Carrying a lower bound's operators from one geometry to the next: one C–N π bond and one unpaired electron of CN at 1.00 Å

CN, with its nuclei 1.00 Å apart along z. We keep 3 electrons in 3 localized ROHF/cc-pVDZ orbitals of the doublet, and freeze the other 10. Filled in the mean field: 1 = π(C–N). Half filled: 2 = sp(C). Empty: 3 = π*(C–N).

Let a_p and b_p remove an up and a down electron from orbital p, and E_pq = a_p†a_q + b_p†b_q. Then H = Σ h_pq E_pq + ½ Σ (pq|rs) (E_pq E_rs − δ_qr E_ps) is defined by these rounded integrals, with h_pq = h_qp and (pq|rs) = (qp|rs) = (rs|pq). Any others are set to zero. That can drop small repulsion integrals, apart from their mean field, which we add to h. With that and the rounding, this H is only a model of the active space. Energies are in millihartree.
h11 = −1579, h22 = −1538, h33 = −1058, h13 = −57
(11|11) = 577, (11|22) = 448, (11|33) = 560, (22|22) = 679, (22|33) = 488, (33|33) = 579
(12|12) = 24, (13|13) = 149, (23|23) = 48
(11|13) = −37, (22|13) = 109, (33|13) = −27
(12|23) = 30

E₀ is the lowest energy of this finite-basis H for N↑ = 2 up and N↓ = 1 down electrons. Write u_p = a_p†a_p and d_p = b_p†b_p for the occupations. ⟨H⟩ is linear in the moments, the expectation values of normal-ordered products, which make up the reduced density matrices (RDMs). As H is real, we can take the state to be real, so that a product and its adjoint have the same moment. Minimizing ⟨H⟩ over all values of the moments that meet a chosen set of necessary conditions is a semidefinite program, and gives a lower bound (the variational 2-RDM method, or bootstrap).

The N-representability conditions that we impose are:
- Sum rules: ⟨(N↑ − 2)X⟩ = ⟨(N↓ − 1)X⟩ = 0, where X is 1, a_p†a_q or b_p†b_q.
- Box bounds: a product of occupations has a moment between 0 and 1, and any other moment is within ±0.5.
- ⟨A†A⟩ ≥ 0 for each single operator A that is a product of one or two creators or annihilators.
- The square O†O has ⟨O†O⟩ ≥ 0 for every real combination O of the operators in a chosen basis, so that their moment matrix ⟨A†B⟩ is positive semidefinite. It has a block for each way of changing N↑ and N↓: a†a (with b†b and 1), a†b, b†a, aa, ba, bb, a†a†, a†b†, b†b†, a, b, a† and b†. Complete blocks give the P (pair), Q (hole pair) and G (particle–hole) conditions.

This H is small enough to diagonalize, so we do that first. To make a trial state, we take the main kets of the exact lowest state, and optimize and round their amplitudes. This trial state, which we don't normalize, gives an upper bound. In its kets, pq creates the singlet pair a_p†b_q† + a_q†b_p†, pp creates a_p†b_p†, and a lone p creates a_p†.
ψ = 200|11 2⟩ − 27|33 2⟩ − 14|12 3⟩ − 6|13 2⟩
Its energy is U ≈ −3270.407, and its correlation energy, counted from its first ket, is 23. The orbitals hold 1.96, 1.00 and 0.04 electrons. By the gap we mean U minus the lower bound, and by a gain or loss a rise or fall of the lower bound. We also solve with complete blocks beforehand, and use that bound and E₀ to judge our progress and decide when to stop.

We start with an empty basis. The bound is then −4161.

At each step we look for single operators or small groups that would rule out the current minimizer, and shortlist them, mainly by cheap estimates that use ψ. We try each candidate by solving again, and keep the one that raises the bound most per operator. Those that we show or work through are picked afterwards: the winner, and a sample that favours large gains and violations. Choices are made before rounding, and ties or very near ties are broken arbitrarily. Gains, losses and computed bounds follow from the rounded gaps, so a very small gain or loss shows as zero. Moments, matrix entries, weights and other diagnostics are each rounded from unrounded values, so they can disagree in the last digits, or show as zero when small. Numbers are computed in floating point unless they are called proved. Proved bounds are rounded outwards, and the windows between them come from the printed numbers, as do percentages. By the minimizer we mean the optimal moments, taken near their analytic centre if they aren't unique.

The dual solution is a certificate: it writes ⟨H⟩ as the bound plus nonnegative terms, such as weighted squares. A term's slack is its value in ψ, so the slacks add up to the gap and show where the bound, or ψ, falls short. In a tight certificate, an operator's square can therefore have a large weight only if the operator nearly annihilates ψ. A certificate's split into squares isn't unique, so squares that we quote in different places can come from different splits.

Step 1. The gap is 891. We try 22 candidates, and show 11.
Terms with most slack, taking at most one from each block: 298(0.5 + ⟨a1†b3†b1a3⟩) has 149; 268(0.5 + ⟨d2a1†a3⟩) has 134.
(a) The minimizer has ⟨a1†b3†b1a3⟩ = −0.5 (0.00 in ψ; coefficient 298 in ⟨H⟩, counting every term with this moment), ⟨u1⟩ = 1, ⟨u3⟩ = 0, ⟨u1d1⟩ = 1 and ⟨u3d3⟩ = 0. For O = b1†a1 − b3†a3,
⟨O†O⟩ = [⟨u1⟩ − ⟨u1d1⟩] + [⟨u3⟩ − ⟨u3d3⟩] + 2⟨a1†b3†b1a3⟩ = 0.00 + 0.00 − 1.00 = −1.00, against 0.01 in ψ.
Adding b1†a1 and b3†a3 would constrain ⟨a1†b3†b1a3⟩, whose box-bound term has slack 149. They gain 149.
(b) The minimizer has ⟨u2b1†b3⟩ = −0.5 (−0.03 in ψ; coefficient 218 in ⟨H⟩), ⟨b1†b3⟩ = 0.25 (−0.03 in ψ; coefficient −114 in ⟨H⟩), ⟨d1⟩ = 1, ⟨d3⟩ = 0, ⟨u2d1⟩ = 1 and ⟨u2d3⟩ = 0. For O = a2†b1 − a2†b3,
⟨O†O⟩ = [⟨d1⟩ − ⟨u2d1⟩] + [⟨d3⟩ − ⟨u2d3⟩] − 2[⟨b1†b3⟩ − ⟨u2b1†b3⟩] = 0.00 + 0.00 − 1.50 = −1.50, against 0 in ψ.
Adding a2†b1 and a2†b3 would constrain ⟨u2b1†b3⟩, whose box-bound term has slack 75. They gain 176.
(c) The minimizer has ⟨u3b1†b3⟩ = 0.5 (−0.01 in ψ; coefficient −54 in ⟨H⟩), ⟨d3a1†a3⟩ = 0.5 (0.00 in ψ; coefficient −54 in ⟨H⟩), ⟨u1d3⟩ = 0, ⟨u3d1⟩ = 0, ⟨u1b1†b3⟩ = 0.5, ⟨d1a1†a3⟩ = 0.5 and ⟨a1†b1†b3a3⟩ = −0.5. For O = b3a1 + b1a3 − b3a3 − 0.6 b1a1,
⟨O†O⟩ = ⟨u1d3⟩ + ⟨u3d1⟩ + ⟨u3d3⟩ + 0.36⟨u1d1⟩ + 2⟨a1†b3†b1a3⟩ − 2⟨d3a1†a3⟩ − 1.2⟨u1b1†b3⟩ − 2⟨u3b1†b3⟩ − 1.2⟨d1a1†a3⟩ + 1.2⟨a1†b1†b3a3⟩ = 0.36 (diagonal) − 4.80 (cross terms) = −4.44, against 0.20 in ψ.
Adding b1a1, b3a1, b1a3 and b3a3 would constrain ⟨a1†b3†b1a3⟩, ⟨a1†b1†b3a3⟩, ⟨u1b1†b3⟩, ⟨u3b1†b3⟩ and 2 more, whose box-bound terms have slack 149 + 110 + 69 + 56 + 13 = 397. They gain 401.
Gains from other candidates: a3†a1 and b1†b3 → 108; a1†b1, a1†b3 and a2†b2 → 119; a1†b1 and a3†b3 → 149; a1†b3 and a3†b1 → 129; b2a1 and b2a3 → 136; a1†b2†, a2†b1† and a2†b3† → 230; a1†b2†, a2†b1†, a2†b3† and a3†b2† → 310; a1†b3† and a3†b1† → 149.
We keep b1a1, b3a1, b1a3 and b3a3. To see why b3a3 and b1a1 go together, note that b3a3|33 2⟩ = b1a1|11 2⟩. These kets have amplitudes −27 and 200 in ψ, so they cancel in b3a3 + 0.14 b1a1. Its square averages to 0.00002 in ψ, against 0.018 for b3a3 alone. The new certificate has b1a1 in the square of b3a3 − 0.44 b3a1 − 0.34 b1a3 + 0.26 b1a1, with weight 583, and its cross terms with b1a1 supply all of the coefficient 298 of ⟨a1†b1†b3a3⟩ in ⟨H⟩.

In tables, O combines the new operators, and perhaps some already in the basis, so that its square has a negative average at the minimizer.

Steps 2 to 7, showing only what we keep:
step | gap | add | O | ⟨O†O⟩ | in ψ | gain
2 | 490 | b2a2 | b2a2 + b1a3 | −1.0 | <0.01 | 129
3 | 361 | b2a1, b1a2, b3a2, b2a3 | b2a1 + b3a2 + b2a3 + 0.7 b1a2 | −4.6 | 0.35 | 316
4 | 45.4 | a1†b1, a1†b3 | a1†b1 + a1†b3 | −0.43 | 0.009 | 36.9
5 | 8.46 | a2†b2 | a1†b1 − a2†b2 | −0.42 | 0.012 | 4.31
6 | 4.15 | a3†b3 | a3†b3 + 0.7 a1†b3 | −0.012 | 0.0041 | 1.61
7 | 2.539 | a1†b2, a2†b1 | a1†b2 − a2†b1 | −0.28 | 0 | 2.276

With 15 operators added, the gap is 0.263. We stop here, and accept this gap against the 0.004 that complete blocks would leave. We try removing each operator in turn, but drop none.

The sum-of-squares certificate for the conditions that we chose, rounded to rational numbers and verified in exact arithmetic, proves E₀ ≥ −3270.670. These are some of its main squares:
weight | operator | slack
1046 | b3a3 + 0.14 b1a1 − 0.12 b1a3 + 0.05 b2a2 + … | 0.003
466 | a3†b3 − 0.17 a1†b1 + 0.09 a2†b2 + 0.08 a1†b3 | 0.018
440 | a1†b1 + 0.35 a1†b3 + … | 0.015
394 | b2a3 + 0.33 b2a1 + 0.23 b3a2 + 0.08 b1a2 | 0.010
Since b3a3 takes an electron from the nearly empty π*(C–N), it nearly annihilates ψ, and its square averages to only 0.018 there.
Note that b2a3|12 3⟩ = b1a2|11 2⟩. These kets have amplitudes −14 and 200 in ψ, so they cancel in b2a3 + 0.07 b1a2. Its square averages to 0.000008 in ψ, against 0.0048 for b2a3 alone.

With the trial state, we have proved −3270.670 ≤ E₀ ≤ −3270.407, a window of 0.263, or 1.1% of ψ's correlation energy. Our earlier diagonalization gave E₀ ≈ −3270.411, so the lower bound is off by 0.259 and the upper by 0.004.

The next geometry: 3 electrons in 3 orbitals of CN at 2.00 Å. The orbitals are now 1 = π(C–N), 2 = σ(C–N), 3 = π*(C–N). We number each geometry's orbitals to match the last as well as we can, by their names, integrals and mean-field density, and carry each operator over by those numbers. H now has these integrals:
h11 = −1215, h22 = −1190, h33 = −1092, h13 = 44
(11|11) = 509, (11|22) = 344, (11|33) = 374, (22|22) = 544, (22|33) = 475, (33|33) = 506
(12|12) = 12, (13|13) = 126, (23|23) = 23
(11|13) = −112, (22|13) = 72, (33|13) = 66
(12|23) = 8

As before, we first diagonalize H, solve with complete blocks, and make a trial state:
ψ = 20|11 2⟩ − 8|33 2⟩ + 7|13 2⟩ + 4|23 1⟩
Its energy is U ≈ −2487.076. The orbitals hold 1.62, 1.00 and 0.38 electrons.

With the same 15 operators, the bound is −2648.6 and the gap is 161.5. This is what removing some of them would lose, for the last H and for this one:
operator | loss before | loss now
a1†b3 | 39.0 | 117.0
a2†b2 | 1.796 | 2.3
b3a1 | 31.4 | 8.0
b1a2 | 27.97 | 9.1
b2a2 | 108.0 | 38.9
b3a2 | 0.505 | 3.0

Step 1. The gap is 161.5. We try 22 candidates, and show 8.
Slack in each block or other part of the certificate, leaving out any that rounds to zero: box bounds 144, a†b 14, ba 4.
Terms with most slack: 287(0.5 + ⟨d2a1†a3⟩) has 143.
The off-diagonal moments that lower the minimizer's energy most, relative to ψ, are ⟨u2a1†a3⟩ = −0.42 (0.22 in ψ; coefficient 128 in ⟨H⟩), ⟨d2a1†a3⟩ = −0.5 (0.00 in ψ; coefficient 144 in ⟨H⟩) and ⟨a1†a3⟩ = −0.42 (0.22 in ψ; coefficient 88 in ⟨H⟩).
add | O | ⟨O†O⟩ | in ψ | gain
u1, a1†a3, d1 | a1†a3 + 0.5 u1 − 0.4 d1 | −0.30 | 0.25 | 9.1
a1†a3, a3†a1, d2 | a1†a3 + 0.8 d2 + 0.5 a3†a1 | −0.76 | 0.42 | 91.1
a1†a3, d2 | a1†a3 + 0.6 d2 | −0.40 | 0.22 | 34.4
a1†a3, b3†b1 | a1†a3 + 0.4 b3†b1 | −0.077 | 0.11 | 1.1
a3†b2 | a1†b2 − a3†b2 | −1.0 | 0 | 144.2
a1†b1†, a3†b1† | a1†b1† − a3†b1† | −1.0 | 0.05 | 104.6
a1†b1†, a3†b3† | a1†b1† + 0.4 a3†b3† | −0.10 | 0 | 7.1
a1†, a3† | a1† − 0.7 a3† | −0.39 | 0.88 | 8.2
We keep a3†b2, which moves an electron from σ(C–N) to π*(C–N) and flips its spin.

If a square averages to −v at the minimizer, forcing it up to zero should raise the bound by about kv²/2, where k is its stiffness. A new operator often gains more than that, since it allows other squares too. One extra solve gives the stiffness of every square: 1/k = gᵀ(∇²Φ)⁻¹g, where g is the gradient of that average with respect to the independent moments, and Φ = −μ Σ log det is the interior-point solver's barrier, summed over the blocks and scalar inequalities, at the central path's point with μ = gap/200. These estimates can be a poor guide, so we leave them out at steps where box bounds account for much of the gap, and out of a step's table, or its set of worked examples, if that has an estimate far above the gap.

Step 2. The gap is 17.33. We try 9 candidates, and show 6.
Slack by part: a†b 11.2, ba 6.1.
Terms with most slack: the square of a1†b3 + 0.11 a1†b1 + 0.04 a3†b3 + 0.04 a2†b2 with weight 105 has 11.2; the square of b3a3 + 0.53 b1a1 + 0.34 b1a3 + 0.22 b2a2 + … with weight 129 has 6.0.
(a) The minimizer has ⟨u1⟩ = 1.00 (0.79 in ψ), ⟨a1†b1†b3a3⟩ = −0.41 (−0.30 in ψ; coefficient 252 in ⟨H⟩), ⟨u3⟩ = 0.24, ⟨d1⟩ = 0.76, ⟨d3⟩ = 0.22, ⟨u1d1⟩ = 0.76 and ⟨u3d3⟩ = 0.22. For O = a1†b1† + 0.4 a3†b3†,
⟨O†O⟩ = [1 − ⟨u1⟩ − ⟨d1⟩ + ⟨u1d1⟩] + 0.16[1 − ⟨u3⟩ − ⟨d3⟩ + ⟨u3d3⟩] + 0.8⟨a1†b1†b3a3⟩ = 0.00 + 0.12 − 0.33 = −0.21, against 0 in ψ.
Adding a1†b1† and a3†b3† would give the enlarged matrix the lowest eigenvalue −0.18, whose eigenvector's square has stiffness 1600, which suggests a gain of 26, except that a gain can't exceed the gap. They gain 17.03.
(b) The minimizer has ⟨u1d3⟩ = 0.22 (0.02 in ψ) and ⟨u3d1⟩ = 0.00. For O = a1†b3 − 0.4 a3†b1,
⟨O†O⟩ = [⟨d3⟩ − ⟨u1d3⟩] + 0.16[⟨d1⟩ − ⟨u3d1⟩] + 0.8⟨a1†b1†b3a3⟩ = 0.00 + 0.12 − 0.33 = −0.21, against 0 in ψ.
Adding a3†b1 would give eigenvalue −0.19 and stiffness 1800, so we expect 32, except that a gain can't exceed the gap. It gains 17.31.
(c) The minimizer has ⟨u1u3⟩ = 0.23 (0.03 in ψ) and ⟨d1d3⟩ = 0. For O = a1†a3 + 0.4 b3†b1,
⟨O†O⟩ = [⟨u3⟩ − ⟨u1u3⟩] + 0.16[⟨d1⟩ − ⟨d1d3⟩] + 0.8⟨a1†b1†b3a3⟩ = 0.01 + 0.12 − 0.33 = −0.20, against 0.11 in ψ.
Adding a1†a3 and b3†b1 would give eigenvalue −0.18 and stiffness 640, so we expect 10. They gain 6.05.
Gains from other candidates: a1†a2, a3†a2 and b1†b2 → 0.05; a1†a2, a3†a2 and b2†b3 → 0.09; a2†b3 → 0.28.
We keep a3†b1, which moves an electron from π(C–N) to π*(C–N) and flips its spin. Note that a1†b3|33 2⟩ = −a3†b1|11 2⟩. These kets have amplitudes −8 and 20 in ψ, so they cancel in a1†b3 − 0.4 a3†b1. Its square averages to 0 in ψ, against 0.12 for a1†b3 alone. The new certificate has a3†b1 in the square of a1†b3 − 0.38 a3†b1 − 0.1 a3†b3 + 0.06 a2†b2 + …, with weight 245, and its cross terms with a3†b1 supply 186 of the coefficient 252 of ⟨a1†b1†b3a3⟩ in ⟨H⟩.

With 2 operators added, the gap is 0.019. We stop here, and accept this gap against the 0.019 that complete blocks would leave. We try removing each operator in turn, and drop b2a1, b1a2, b3a2, b1a3 and b2a3, which add little. The gap is then 0.019.

The sum-of-squares certificate for the conditions that we chose, rounded to rational numbers and verified in exact arithmetic, proves E₀ ≥ −2487.095. These are some of its main squares:
weight | operator | slack
456 | a1†b3 + 0.4 a1†b1 − 0.37 a3†b3 − 0.2 a3†b1 + … | 0.001
90 | b3a3 + 0.39 b1a1 + 0.26 b2a2 + 0.07 b3a1 | 0.001
88 | a1†b1 − 0.67 a3†b3 + 0.46 a3†b1 − 0.1 a2†b2 | 0.005
56 | a2†b2 − 0.57 a3†b3 − 0.1 a3†b1 | 0.011
Note that b3a3|33 2⟩ = b1a1|11 2⟩. These kets have amplitudes −8 and 20 in ψ, so they cancel in b3a3 + 0.4 b1a1. Its square averages to 0 in ψ, against 0.12 for b3a3 alone.

With the trial state, we have proved −2487.095 ≤ E₀ ≤ −2487.076, a window of 0.019. Our earlier diagonalization gave E₀ ≈ −2487.0948, so the lower bound is off by 0.0002 and the upper by 0.0188.

The next geometry: one C–N π bond and one unpaired electron of CN at 2.35 Å. The orbitals are now 1 = πx(C–N), 2 = pz(C), 3 = πx*(C–N). H now has these integrals:
h11 = −1129, h22 = −1101, h33 = −1061, h13 = 26
(11|11) = 525, (11|22) = 280, (11|33) = 323, (22|22) = 609, (22|33) = 501, (33|33) = 514
(12|12) = 7, (13|13) = 107, (23|23) = 26
(11|13) = −121, (22|13) = 100, (33|13) = 81
(12|23) = 10

As before, we first diagonalize H, solve with complete blocks, and make a trial state:
ψ = 50|11 2⟩ + 30|13 2⟩ − 23|33 2⟩ + 19|23 1⟩
Its energy is U ≈ −2336.322, and its correlation energy, counted from its first ket, is 55. The orbitals hold 1.45, 1.00 and 0.55 electrons.

With the same 12 operators, the bound is −2336.324 and the gap is 0.002. This is what removing some of them would lose, for the last H and for this one:
operator | loss before | loss now
a1†b1 | 373 | 395
a1†b2 | 180.1 | 216.0
a2†b1 | 8.34 | 10.06
a3†b1 | 34.5 | 52.3
a3†b2 | 188.0 | 226.0
a3†b3 | 229.6 | 285.5
b1a1 | 2.927 | 15.84

We add nothing here, and accept this gap against the 0.002 that complete blocks would leave. We try removing each operator in turn, but drop none.

The sum-of-squares certificate for the conditions that we chose, rounded to rational numbers and verified in exact arithmetic, proves E₀ ≥ −2336.324. These are some of its main squares:
weight | operator | slack
514 | a1†b3 − 0.43 a3†b3 + 0.4 a1†b1 − 0.12 a3†b1 + … | 0.0002
89 | b3a3 + 0.52 b1a1 + 0.29 b2a2 − 0.26 b3a1 | 0.001
42 | a2†b2 − 0.72 a3†b3 − 0.27 a3†b1 − 0.07 a1†b1 | <0.0001
40 | a1†b1 + 0.72 a3†b1 − 0.51 a3†b3 | 0.001
Note that a1†b3|33 2⟩ = a1†b1|13 2⟩. These kets have amplitudes −23 and 30 in ψ, so they cancel in a1†b3 + 0.77 a1†b1. Its square averages to less than 0.0001 in ψ, against 0.12 for a1†b3 alone.

With the trial state, we have proved −2336.324 ≤ E₀ ≤ −2336.321, a window of 0.003, or 0.005% of ψ's correlation energy. Our earlier diagonalization gave E₀ ≈ −2336.323, so the lower bound is off by 0.001 and the upper by 0.002.

Here is a summary, with the gap that each H has if we give it the final basis, or complete blocks:
distance in Å | gap at first | added | dropped | kept | gap then | with the final basis | with complete blocks
1 | 891 | 15 | 0 | 15 | 0.263 | 74.1 | 0.004
2 | 161.5 | 2 | 5 | 12 | 0.019 | 0.019 | 0.019
2.35 | 0.002 | 0 | 0 | 12 | 0.002 | 0.002 | 0.002